Temple's bound or Lehmann's? 7 electrons in 6 orbitals of BS at 3.35 Å

BS, with its nuclei 3.35 Å apart along z. We keep 7 electrons in 6 atom-centred combinations of ROHF/cc-pVDZ orbitals of the doublet, and freeze the other 14. They are 1 = s(B), 2 = px(S), 3 = py(S), 4 = pz(B), 5 = py(B), 6 = p(S→B).
H = Σ h_pq E_pq + ½ Σ (pq|rs) (E_pq E_rs − δ_qr E_ps), where E_pq = a†_p↑ a_q↑ + a†_p↓ a_q↓. It is defined by these rounded integrals, in millihartree, with h_pq = h_qp and (pq|rs) = (qp|rs) = (rs|pq). Any others are small, and are set to zero.
h11 = −1994, h22 = −2147, h33 = −2147, h44 = −1751, h55 = −1733, h66 = −2188, h14 = −103, h16 = −4, h46 = −15
(11|11) = 469, (11|22) = 157, (11|33) = 156, (11|44) = 445, (11|55) = 457, (11|66) = 169, (22|22) = 469, (22|33) = 418, (22|44) = 160, (22|55) = 150, (22|66) = 420, (33|33) = 470, (33|44) = 160, (33|55) = 151, (33|66) = 421, (44|44) = 457, (44|55) = 421, (44|66) = 174, (55|55) = 481, (55|66) = 162, (66|66) = 476
(14|14) = 94, (15|15) = 96, (23|23) = 26, (26|26) = 26, (36|36) = 26, (45|45) = 24, (46|46) = 2
(11|14) = 7, (11|35) = −2, (11|46) = −6, (22|14) = 27, (22|16) = −7, (22|46) = −4, (33|14) = 27, (33|16) = −7, (33|35) = −2, (33|46) = −4, (44|14) = −5, (44|16) = 2, (44|35) = −2, (44|46) = −5, (55|35) = −3, (55|46) = −6, (66|14) = 33, (66|16) = −7, (66|46) = −4
(14|16) = −2, (14|46) = 5, (15|36) = 2, (15|45) = −3

The aim is a narrow proved window on the lowest doublet level of one symmetry. The exact low levels and their states were computed first, by diagonalization. No proof relies on them, but they were used to pose the problem, and help to choose the symmetry, where to start, which bounds to try or keep and when to stop. A ket such as |2uu0d2⟩ is the normalized, spin-adapted configuration with those occupations n1, n2, …, where u and d are single electrons that raise and lower the running spin by ½ (Condon–Shortley phases, creators in orbital order). Numbers are shown rounded, so 0.00 need not be exactly zero, and bounds are rounded outwards. Any number whose inputs aren't all shown comes from unrounded values, and a list of the lowest or largest may stop within a tie.

Setting up
Every term of H conserves the parity of n2 and of n3 + n5. E₁ ≤ E₂ ≤ … are the levels of H on the 49 doublet configurations of 7 electrons with n2 odd and n3 + n5 even.
Measure energies from ⟨2u2d0u|H|2u2d0u⟩ = −8671. The mean field of |2u2d0u⟩, F_pq = h_pq + Σ_r n_r [(pq|rr) − ½(pr|rq)], has F11 = −489, F22 = −221.5, F33 = −392, F44 = −73.5, F55 = 108, F66 = −216, F14 = 15.5, F16 = −29, F35 = −8 and F46 = −41.5.
The lowest diagonal energies:
  |2uu0d2⟩ at −8, |2u2d0u⟩ at 0, |2u2u0d⟩ at 28, |2ud0u2⟩ at 44

A trial state for E₁
Let ψ be the normalized lowest state in a trial space of selected configurations, with the mean μ (an upper bound), the residual r = (H − μ)ψ and the variance σ² = |r|². Select |2u2d0u⟩. Then μ = 0.0 and σ² = 12800. Adding a configuration f, with residual r and Δ = H_ff − μ, should lower μ by the second-order gain √(Δ²/4 + r²) − Δ/2 ≈ r²/Δ. Each addition cancels its share of σ², but brings new residuals.
Candidates to add:
  |2u2200⟩: r = 29.7, Δ = 436, gain 2.0, share 7%
  |2u2u0d⟩: r = 21, Δ = 28, gain 11, share 3%
  |2u2002⟩: r = 29, Δ = 151, gain 5.4, share 7%
  |uu2d02⟩: r = 30, Δ = 436, gain 2.1, share 7%
  |0u2d2u⟩ (s(B)² → py(B)²): r = 96, Δ = 508, gain 18, share 72%
Add |2u2u0d⟩, |2u2002⟩ and |0u2d2u⟩, the best three of these for μ. Then μ = −37.1 and σ² = 9250. Choosing by share gives μ = −21.3, σ² = 2550. If the first level is E and the second is at least β > μ, then ⟨(H − E)(H − β)⟩ ≥ 0 gives Temple's bound E ≥ μ − σ²/(β − μ), whose last term is the loss.

How many states to follow
The eigenvalues θ₁ ≤ θ₂ ≤ … of H in a trial space of selected configurations (Ritz values) bound the levels from above. Their unit vectors φ_k, with the largest coefficient positive, have residuals r_k = (H − θ_k)φ_k outside that space. Select |2uu0d2⟩, |2u2d0u⟩, |2u2u0d⟩, |2ud0u2⟩, |ududu2⟩, |2u2002⟩, |0u2d2u⟩ and |0uu2d2⟩. Their matrix's lower triangle:
  |2uu0d2⟩: −8
  |2u2d0u⟩: 0, 0
  |2u2u0d⟩: 0, 20.785, 28
  |2ud0u2⟩: 0, 0, 0, 44
  |ududu2⟩: 1.8, −0.71, 1.2, −18, 192
  |2u2002⟩: −7.35, 28.99, −50.2, 4.2, 0, 151
  |0u2d2u⟩: 0, 96, 0, 0, −0.71, 0, 508
  |0uu2d2⟩: 94, 0, 0, 0, −1.8, 0, 0, 496
The lowest Ritz values are −37.41, −24.99, 27.4, 41.8, 171.3 and 194.2, and |r₁|² = 9430. As no β can pass θ₂, Temple's bound for φ₁ must lose at least 9430/12.42 = 750. Lehmann's bound is Temple's for m states at once. If level m + 1 is at least β > θ_m, then levels 1 to m are at least the eigenvalues, in order, of the matrix L_kl = θ_k δ_kl − r_k·r_l/√((β − θ_k)(β − θ_l)).
Up to E₅, the exact levels have gaps of over 25 above E₂ and E₄. A proof was sought for each. To show Lehmann's bound, the gap above E₄ was picked, by comparing the results for two or more states. So follow four states.

A lower bound on E₅
Gershgorin's theorem, with positive weights w, comes from a square (w_g c_f ± w_f c_g)² in the amplitudes of each two coupled configurations. Outside a chosen model space, it puts H above the diagonal matrix G_f = H_ff − R_f/w_f, with R_f = Σ |H_fg| w_g over the others outside. If the model space has m configurations, then by min-max level m + 1 is at least the lowest row G_f.
Take |2u2d0u⟩, |2uu0d2⟩, |2u2u0d⟩ and |2ud0u2⟩ as the model space. Equal weights give:
  |2u2002⟩: 151 − (96 to |0u2022⟩ + 94 to |0u2202⟩ + 62 to |uu2d02⟩ + 48 to 4 others) = −149
  |ududu2⟩: 192 − (104 to |uuddu2⟩ + 68 to |uuudd2⟩ + 48 to |uudud2⟩ + 154 to 15 others) = −182
The other 43 rows are at least −78. So E₅ ≥ −182. No weights can lift every row above a configuration's second-order energy, the lowest root of t = H_ff − Σ H_fg²/(H_gg − t), since each neighbour g needs w_g ≥ |H_fg| w_f/(H_gg − t). The lowest root, for |ududu2⟩, is t = 192 − 104²/(312 − t) − 68²/(325 − t) − 48²/(275 − t) − … = 98. The true limit for weights is 38 (computed), the lowest level outside the model space if every coupling is made negative. To reach a target t, start at w = 1 and keep raising each weight to the first whole number above R_f/(H_ff − t).
Take the target t = 35, which bisection finds to be the highest multiple of 5 that weights of up to 99 reach. Six rows fall short, the worst needing 300/116 = 2.6 for |2u2002⟩, 374/157 = 2.4 for |ududu2⟩ and 293/181 = 1.6 for |uduud2⟩. The weights settle at 70 for |ududu2⟩; 47 for |uuddu2⟩; 44 for |uduud2⟩; 37 for |uudud2⟩; 34 for |uuudd2⟩; 10 for |2u2002⟩; 2 to 9 for 24 more; 1 elsewhere. For example:
  |ududu2⟩: 192 − (103.9·47 to |uuddu2⟩ + 67.9·34 to |uuudd2⟩ + 3762 to 16 others)/70 = 35.5
  |uuddu2⟩: 312 − (104·70 to |ududu2⟩ + 48·44 to |uduud2⟩ + 3594 to 16 others)/47 = 36
So E₅ ≥ 35.

Trial states for E₁
Select |2uu0d2⟩, |2u2d0u⟩, |2u2u0d⟩, |2ud0u2⟩, |ududu2⟩, |2u2002⟩, |0u2d2u⟩ and |0uu2d2⟩, and follow four states. Then θ = (−37.4, −25.0, 27.4, 41.8) and |r|² = (9430, 4600, 9720, 12900). Here φ₁ = 0.83|2u2d0u⟩ − 0.46|2u2u0d⟩ − 0.26|2u2002⟩ − 0.15|2uu0d2⟩ + …; φ₂ = 0.97|2uu0d2⟩ − 0.18|0uu2d2⟩ + 0.14|2u2d0u⟩ − 0.06|2u2u0d⟩ + …; φ₃ = 0.83|2u2u0d⟩ + 0.50|2u2d0u⟩ + 0.22|2u2002⟩ − 0.10|0u2d2u⟩ + …; φ₄ = 0.99|2ud0u2⟩ + 0.12|ududu2⟩ + 0.07|2u2u0d⟩ + 0.02|2u2d0u⟩ + …. With β = 35, which isn't above θ₄, there's no bound yet.
Large residuals:
  |2u2200⟩: H_ff = 436, r₁ = 0.83·30 + 0.46·51 − 0.26·2 = 48, r₂ = 7.1, r₃ = −27, r₄ = −3.2
  |2uuudd⟩: H_ff = 401, r₁ = −12, r₂ = 0.972·49.7 − 0.055·9.2 + 0.18·2.3 = 48, r₃ = 6.1, r₄ = 0.92
  |2uuddu⟩: H_ff = 324, r₁ = 13, r₂ = −0.972·30 + 0.14·9.8 − 0.18·1.4 + 0.0092·10 = −28, r₃ = 6.0, r₄ = −1.1
  |2uduud⟩: H_ff = 378, r₁ = 3.5, r₂ = 0.05, r₃ = −8.4, r₄ = 0.990·52.7 + 0.12·14 − 0.074·5.7 = 53
  |2ududu⟩: H_ff = 424, r₁ = 5.2, r₂ = 0.66, r₃ = 0.68, r₄ = 0.990·30 + 0.12·8.25 + 0.019·5.7 = 31
  |uu2d02⟩: H_ff = 436, r₁ = 0.83·30 + 0.26·62 + 0.46·22.5 = 51, r₂ = 5.5, r₃ = −17, r₄ = −0.49
  |0u2u2d⟩: H_ff = 536, r₁ = −47, r₂ = −5.9, r₃ = 0.826·96 − 0.10·21 − 0.011·1.2 = 77, r₄ = 7.1
  |0ud2u2⟩: H_ff = 548, r₁ = 1.3, r₂ = −0.15, r₃ = −6.3, r₄ = 0.990·94 − 0.12·9.5 = 92
Add all but |2uuddu⟩ and |2ududu⟩, the best six of these for the window on E₁. Then θ = (−53.2, −30.6, 14.9, 18.1) and |r|² = (3040, 2660, 1930, 1580). With β = 35, L11 = −53.2 − 3040/88.2 = −88, L22 = −30.6 − 2660/65.6 = −71, L33 = 14.87 − 1930/20.13 = −81, L44 = 18.1 − 1580/16.9 = −75, L13 = 1400/√(88.2·20.13) = 33.2, L14 = 426/√(88.2·16.9) = 11 and L34 = −191/√(20.13·16.9) = −10. The other entries are no larger than the last three. Its eigenvalues give E₁ ≥ −123, E₂ ≥ −76, E₃ ≥ −71 and E₄ ≥ −47. From here, aim for a window of at most 10 on E₁.
Large residuals:
  |2uuddu⟩: H_ff = 324, r₁ = 11, r₂ = −31, r₃ = 7.2, r₄ = 1.7
  |2ududu⟩: H_ff = 424, r₁ = 4.8, r₂ = 0.48, r₃ = −9.3, r₄ = 29
  |uu220d⟩: H_ff = 272, r₁ = −17, r₂ = −1.6, r₃ = 11, r₄ = 5.9
  |ud2u02⟩: H_ff = 342, r₁ = 9.7, r₂ = −0.93, r₃ = −31, r₄ = −14
  |uuddu2⟩: H_ff = 312, r₁ = 0.08, r₂ = 2.0, r₃ = −9.7, r₄ = 18
  |0u2220⟩: H_ff = 980, r₁ = −19, r₂ = −2.3, r₃ = 6.6, r₄ = 3.9
  |0u2202⟩: H_ff = 663, r₁ = −24, r₂ = 1.9, r₃ = 13, r₄ = 3.6
  |0u2022⟩: H_ff = 623, r₁ = −36, r₂ = −0.69, r₃ = 16, r₄ = 5.9
This step's goal is to bring the window on E₁ below 9.2. Steps of up to six configurations were tried, but the best of each size falls short of that. Add all but |uu220d⟩ and |uuddu2⟩, the best six of these for the window on E₁. Then θ = (−57.2, −33.2, 10.4, 15.5) and |r|² = (558, 1930, 200, 598). With β = 35, L11 = −57.24 − 558/92.24 = −63.3, L22 = −33.2255 − 1932.2/68.2255 = −61.55, L33 = 10.4 − 200/24.6 = 2.3, L44 = 15.5 − 598/19.5 = −15.2, L12 = 386.7/√(92.24·68.2255) = 4.875, L24 = −90.9/√(68.2255·19.5) = −2.5 and L34 = 131/√(24.6·19.5) = 6.0. The other entries are no larger than the last three. Its eigenvalues give E₁ ≥ −67.5, E₂ ≥ −57.7, E₃ ≥ −16.9 and E₄ ≥ 4.2. Choosing by |r₃| gives θ = (−57.3, −30.6, 10.11, 13.74), |r|² = (793, 2640, 152, 117), E₁ ≥ −76.3.
The largest |r| are 30 on |uuudd2⟩, 23 on |2uudud⟩ and 20 on |uuddu2⟩. This step's goal is to bring the window on E₁ below 9.2. Of the cuts on |r| that were tried (30 and 20), take the highest that meets the goal. Add all above 30, which takes the trial space from 20 to 21 configurations. Then θ = (−57.4, −36.0, 10.4, 15.4) and |r|² = (518, 909, 185, 497). With β = 35, L11 = −57.39 − 518/92.4 = −63.0, L22 = −35.96 − 909/71.0 = −48.8, L33 = 10.4 − 185/24.6 = 2.9, L44 = 15.4 − 497/19.6 = −10.0, L13 = 148/√(92.4·24.6) = 3.1, L24 = 225.5/√(71.0·19.6) = 6.0 and L34 = 93.1/√(24.6·19.6) = 4.2. The other entries are no larger than the last three. Its eigenvalues give E₁ ≥ −63.6, E₂ ≥ −49.5, E₃ ≥ −10.2 and E₄ ≥ 4.2.

Result
The states that were shown but not kept give E₃ ≤ 10.2 and E₄ ≤ 13.8. Here φ₁ = 0.69|2u2d0u⟩ − 0.58|2u2u0d⟩ − 0.32|2u2002⟩ − 0.17|2uu0d2⟩ + …; φ₂ = 0.95|2uu0d2⟩ − 0.17|0uu2d2⟩ + 0.15|2u2d0u⟩ − 0.11|2uuudd⟩ + …; φ₃ = 0.67|2u2u0d⟩ + 0.65|2u2d0u⟩ − 0.23|2ud0u2⟩ + 0.17|2u2002⟩ + …; φ₄ = 0.94|2ud0u2⟩ + 0.19|2u2u0d⟩ − 0.16|0ud2u2⟩ − 0.14|2uduud⟩ + ….
So E₁ lies in [−63.6, −57.3], a window of 6.3. Also E₂ lies in [−49.5, −35.9], E₃ lies in [−10.2, 10.2] and E₄ lies in [4.2, 13.8]. Diagonalization gives E₁ = −59.1, E₂ = −38.5, E₃ = 9.7, E₄ = 13.6 and E₅ = 66 (computed). Even with the exact E₂ as β, Temple's bound for φ₁ would lose 518/19 = 27.

A second case: 8 electrons in a singlet, with the same Hamiltonian

The aim is a narrow proved window on the lowest singlet level of one symmetry. Again the exact levels and states were used to pose the problem, and help to choose the symmetry, where to start, which bounds to try or keep and when to stop.

Setting up
Every term of H conserves the parity of n2 and of n3 + n5. E₁ ≤ E₂ ≤ … are the levels of H on the 37 singlet configurations of 8 electrons with n2 even and n3 + n5 even.
Measure energies from ⟨22u0d2|H|22u0d2⟩ = −8661. The mean field of |22u0d2⟩ has F11 = −308, F22 = 5, F33 = 177, F44 = 280, F55 = 100.5, F66 = 10, F14 = 52.5, F16 = −32 and F46 = −47, with the rest at most 6.5 in size.
The lowest diagonal energies:
  |22u0d2⟩ at 0, |222u0d⟩ at 6, |22udud⟩ at 97, |22uudd⟩ at 149

A trial state for E₁
Select |22u0d2⟩. Then μ = 0.0 and σ² = 19000.
Candidates to add:
  |22uudd⟩ (p(S→B) → pz(B)): r = 57.6, Δ = 149, gain 20, share 17%
  |22udud⟩: r = 33, Δ = 97, gain 10, share 6%
  |u2udd2⟩ (s(B) → pz(B)): r = −66, Δ = 368, gain 11.5, share 23%
  |02u2d2⟩ (s(B)² → pz(B)²): r = 94, Δ = 510, gain 17, share 46.5%
Add |22uudd⟩, |22udud⟩ and |u2udd2⟩, the best three of these for μ. Then μ = −49.1 and σ² = 8180. Choosing by gain gives μ = −43.7, σ² = 4180.

How many states to follow
Select |22u0d2⟩, |222u0d⟩, |22udud⟩, |22uudd⟩, |u2udd2⟩, |222200⟩, |022u2d⟩ and |222002⟩. Their matrix's lower triangle:
  |22u0d2⟩: 0
  |222u0d⟩: 0, 6
  |22udud⟩: 33.2, 5.7, 97
  |22uudd⟩: 57.6, 9.8, −41.57, 149
  |u2udd2⟩: −66.1, −2.4, 30, 22.5, 368
  |222200⟩: 0, −65, 0, 0, 0, 192
  |022u2d⟩: 0, 96, 0, 0, −2.4, 0, 500
  |222002⟩: −8.5, −64, 0, 0, 0, 2, 0, 401
The lowest Ritz values are −52.2, −36.1, 101.6 and 179.8, and |r₁|² = 8310. As no β can pass θ₂, Temple's bound for φ₁ must lose at least 8310/16 = 510.
Up to E₅, the exact levels have gaps of over 25 above E₂ and E₃. A proof was sought for each. To show Lehmann's bound, the gap above E₂ was picked, by comparing the results for two or more states, leaving out any that needed a longer proof. So follow two states.

A lower bound on E₃
Take |22u0d2⟩ and |222u0d⟩ as the model space. Equal weights give:
  |22udud⟩: 97 − (42 to |22uudd⟩ + 34 to |22u2d0⟩ + 30 to |u2udd2⟩ + 40 to 7 others) = −49
  |22uudd⟩: 149 − (59 to |22u2d0⟩ + 42 to |22udud⟩ + 30 to |u2dud2⟩ + 61 to 7 others) = −43
  |222200⟩: 192 − (96 to |022220⟩ + 47 to |u2220d⟩ + 26 to |220202⟩ + 76 to 7 others) = −53
The other 32 rows are at least −39. So E₃ ≥ −53. The lowest root, for |22udud⟩, is t = 97 − 42²/(149 − t) − 30²/(368 − t) − 34²/(781 − t) − … = 69. The true limit for weights is 55 (computed).
Take the target t = 50, which bisection finds to be the highest multiple of 10 that weights of up to 99 reach. Nine rows fall short, the worst needing 146/47 = 3.1 for |22udud⟩, 192/99 = 1.9 for |22uudd⟩ and 245/142 = 1.7 for |222200⟩. The weights settle at 22 for |22udud⟩; 15 for |22uudd⟩; 6 for |u2dud2⟩; 4 for |222200⟩, |u2d2ud⟩ and |u2udd2⟩; 2 to 3 for 11 more; 1 elsewhere. For example:
  |22udud⟩: 97 − (41.6·15 to |22uudd⟩ + 30·4 to |u2udd2⟩ + 255 to 8 others)/22 = 52
  |22uudd⟩: 149 − (41.6·22 to |22udud⟩ + 30·6 to |u2dud2⟩ + 350 to 8 others)/15 = 53
So E₃ ≥ 50.

Trial states for E₁
Select |22u0d2⟩, |222u0d⟩, |22udud⟩, |22uudd⟩, |u2udd2⟩, |222200⟩, |022u2d⟩ and |222002⟩, and follow two states. Then θ = (−52.2, −36.1) and |r|² = (8310, 8290). Here φ₁ = 0.77|22u0d2⟩ + 0.40|222u0d⟩ − 0.32|22uudd⟩ − 0.31|22udud⟩ + …; φ₂ = 0.85|222u0d⟩ − 0.39|22u0d2⟩ + 0.24|222200⟩ − 0.15|022u2d⟩ + …. With β = 50, L11 = −52.17 − 8310/102 = −134, L22 = −36.1 − 8290/86.1 = −132 and L12 = −266/√(102·86.1) = −2.8. Its eigenvalues give E₁ ≥ −136 and E₂ ≥ −131. From here, aim for a window of at most 1 on E₁.
Large residuals:
  |22u2d0⟩: H_ff = 781, r₁ = −0.32·59 − 0.31·34 + 0.77·2 − 0.11·14 = −29, r₂ = 6.2
  |u2220d⟩: H_ff = 252, r₁ = −22, r₂ = −0.85·40 − 0.24·47 − 0.12·7.1 − 0.15·3 = −47
  |u22d02⟩: H_ff = 736, r₁ = 28, r₂ = 0.85·47 + 0.115·110 − 0.074·7.3 = 52
  |u2dud2⟩: H_ff = 226, r₁ = −0.77·34 − 0.32·30 + 0.31·12.5 + 0.40·1.4 + … = −32, r₂ = 16
  |022220⟩: H_ff = 722, r₁ = 15, r₂ = 0.241·96 + 0.152·68 = 33.5
  |022022⟩: H_ff = 859, r₁ = 11, r₂ = 0.12·96 + 0.15·66 = 21
  |02u2d2⟩: H_ff = 510, r₁ = 0.77·94 − 0.16·48 + 0.32·2.4 + 0.31·1.4 = 66, r₂ = −34
This step's goal is to bring the window on E₁ below 0.92. Steps of up to six configurations were tried, but the best of each size falls short of that, so settle for a smaller one. Add all but |22u2d0⟩ and |022022⟩, the best five of these for the window on E₁. Then θ = (−65.9, −52.2) and |r|² = (1250, 683). With β = 50, L11 = −65.86 − 1250/116 = −76.6, L22 = −52.2 − 683/102 = −58.9 and L12 = −55.0/√(116·102) = −0.51. Its eigenvalues give E₁ ≥ −76.7 and E₂ ≥ −58.9. Choosing by |r₁| gives θ = (−66.4, −50.7), |r|² = (757, 1850), E₁ ≥ −78.2. Choosing by |r₂| gives θ = (−63.7, −51.5), |r|² = (1550, 678), E₁ ≥ −80.0.
Large residuals:
  |22u2d0⟩: H_ff = 781, r₁ = −27, r₂ = 6.7
  |220202⟩: H_ff = 228, r₁ = 3.4, r₂ = 6.7
  |220u2d⟩: H_ff = 843, r₁ = −5.0, r₂ = 2.1
  |220022⟩: H_ff = 248, r₁ = −7.5, r₂ = 4.3
  |u2u2dd⟩: H_ff = 464, r₁ = −12, r₂ = 2.8
  |u2d2ud⟩: H_ff = 342, r₁ = 7.7, r₂ = −3.4
  |022022⟩: H_ff = 859, r₁ = 13, r₂ = 22
This step's goal is to bring the window on E₁ below 0.92. Steps of fewer configurations were tried first, but the best of each size falls short of that. Add all but |220202⟩ and |220022⟩, the best five of these for the window on E₁. Then θ = (−67.65, −52.87) and |r|² = (107, 148). With β = 50, L11 = −67.65 − 107/118 = −68.56, L22 = −52.868 − 148/102.9 = −54.31 and L12 = −21.1/√(118·102.9) = −0.19. Its eigenvalues give E₁ ≥ −68.57 and E₂ ≥ −54.31. Choosing by |r₁| gives θ = (−67.797, −52.92), |r|² = (109, 140), E₁ ≥ −68.73.

Result
The states that were shown but not kept give E₁ ≤ −67.79 and E₂ ≤ −52.92. Here φ₁ = 0.75|22u0d2⟩ + 0.43|222u0d⟩ − 0.31|22uudd⟩ − 0.27|22udud⟩ + …; φ₂ = 0.80|222u0d⟩ − 0.43|22u0d2⟩ + 0.26|222200⟩ + 0.16|u2220d⟩ + ….
So E₁ lies in [−68.57, −67.79], a window of 0.78. Also E₂ lies in [−54.31, −52.92]. Diagonalization gives E₁ = −68.01, E₂ = −53.33 and E₃ = 93 (computed). Even with the exact E₂ as β, Temple's bound for φ₁ would lose 107/14.3 = 7.5.